Stark shift of HCaCl at 60 kV/cm

Treat HCaCl as a rigid rotor with principal axes a, b and c, ignoring nuclear spin. Its calculated dipole (B3LYP/def2-TZVPPD) is 1.84 D along the a axis and 2.98 D along the b axis. With no angular momentum about the field, a state is a function of the field's direction n = (x, y, z) in the frame (a, b, c). In GHz, with its rounded rotational constants, a coupling of 0.5034 per D·kV/cm and L = −i n×∇ on the unit sphere,

H = 619.7 L_x² + 4.092 L_y² + 4.065 L_z² − 55.6x − 90y.

Bound its lowest eigenvalue E, and how well 60 kV/cm orients the dipole. All claims are about this model, not about experiment.

Bounds, including derived ones and any figure marked "at least", are rounded outwards (lower ones down, upper ones up), and the field term's minimum is rounded down. Gaps and percentages come from the printed bounds.

The field term alone gives E ≥ −105.790. To use the kinetic energy, take Barta's bound E ≥ min Hψ/ψ with ψ = exp(k·n). The linear part of this local energy is (8.157k_x − 55.6)x + (623.765k_y − 90)y, when k_z = 0, and the rest is −619.7(n×k)_x² − 4.092(n×k)_y² − 4.065(n×k)_z². Cancelling the linear part, with k ≈ (6.82, 0.144, 0), proves E ≥ −204, worse than before. The better choice k = (1.9, 0.137, 0) has

Hψ/ψ ≈ −40.102x − 4.544y − 0.076x² + 2.116xy − 14.675y² − 26.403z².

Add 26.41(x² + y² + z² − 1), which is zero, and complete the squares:

26.33(x + 0.04018y − 0.7614)² + 11.69(y − 0.1254)² + 0.006731z² − 41.861.

Done in exact fractions, this gives E ≥ −41.87.

From above, k = (2.4, 0.14, 0) has |⟨n⟩| = coth 2|k| − 1/(2|k|) = 0.7921535, with |k| = 2.404080, and energy (0.7921535/2.404080)(4.0785·2.4² + 311.8825·0.14² − 55.6·2.4 − 90·0.14). Hence E ≤ −38.365.

For a convergent ladder, keep the spherical harmonics up to J, and within the rest replace the field term by its minimum, about −105.790. That lowers H and leaves only shell J + 1 coupled; higher shells lie above 4.065(J + 2)(J + 3) − 105.790. At J = 0 the coupled levels solve E = −55.6²/[3(−97.6 − E)] − 90²/[3(518.0 − E)], the rest of shell 1 lies at 518.0, and the bound is the least of all these.

J | lower | Ritz (upper) | gap/|E| | time
0 | −108 | 0 | 281% | 5 ms
1 | −92 | −30 | 161% | 5 ms
2 | −68 | −37 | 81% | 6 ms
3 | −39.8 | −38.3 | 3.9% | 6 ms
4 | −38.4579 | −38.4521 | 0.015% | 7 ms
5 | −38.454699 | −38.454651 | 0.00012% | 8 ms
6 | −38.454685 | −38.454684 | 2.6×10⁻⁶% | 10 ms

So the exponentials miss E by 8.9% from below and 0.23% from above, and the ladder passes them at J = 3 and J = 4. Second-order perturbation theory, −(55.6²/8.157 + 90²/623.765)/3 = −130.7, is too low by at least 92. Harmonic libration about the field, with quanta 29.33 and 308.4, gives half their sum less 105.790, or 63.08, too high by at least 100. Taken alone, the dipole along a gives [−36.401, −36.400] and the dipole along b gives [−4.4452, −4.4451]; their sum is too low by at least 2.3.

E is concave in the field, and its slope against the relative field is −√(55.6² + 90²)⟨cos⟩, for the angle between dipole and field. At 59.4 and 60.6 kV/cm it is at least −37.9725 and −38.93762, against at most −38.45468 midway. So (−37.9725 + 38.45468)/0.01 ≤ √(55.6² + 90²)⟨cos⟩ ≤ (−38.45468 + 38.93762)/0.01, and for HCaCl ⟨cos⟩ lies in [0.45579, 0.45652]. The last Ritz state has ⟨n⟩ = (0.792, 0.047, 0), uncertified, for a dipole along (0.526, 0.851, 0). The next eigenvalue of this H, 8.157 above E without a field, lies in [−2.798959, −2.798894] by the last row's matrices, which is 35.6557 to 35.6558 above it.

Gaps and ratios use the printed bounds unless stated. Intermediate decimals and uncertified values are each rounded from full precision, but the libration estimate uses the printed ones. The comparisons with E use the table's best bounds, which are tighter than the worked exponentials'.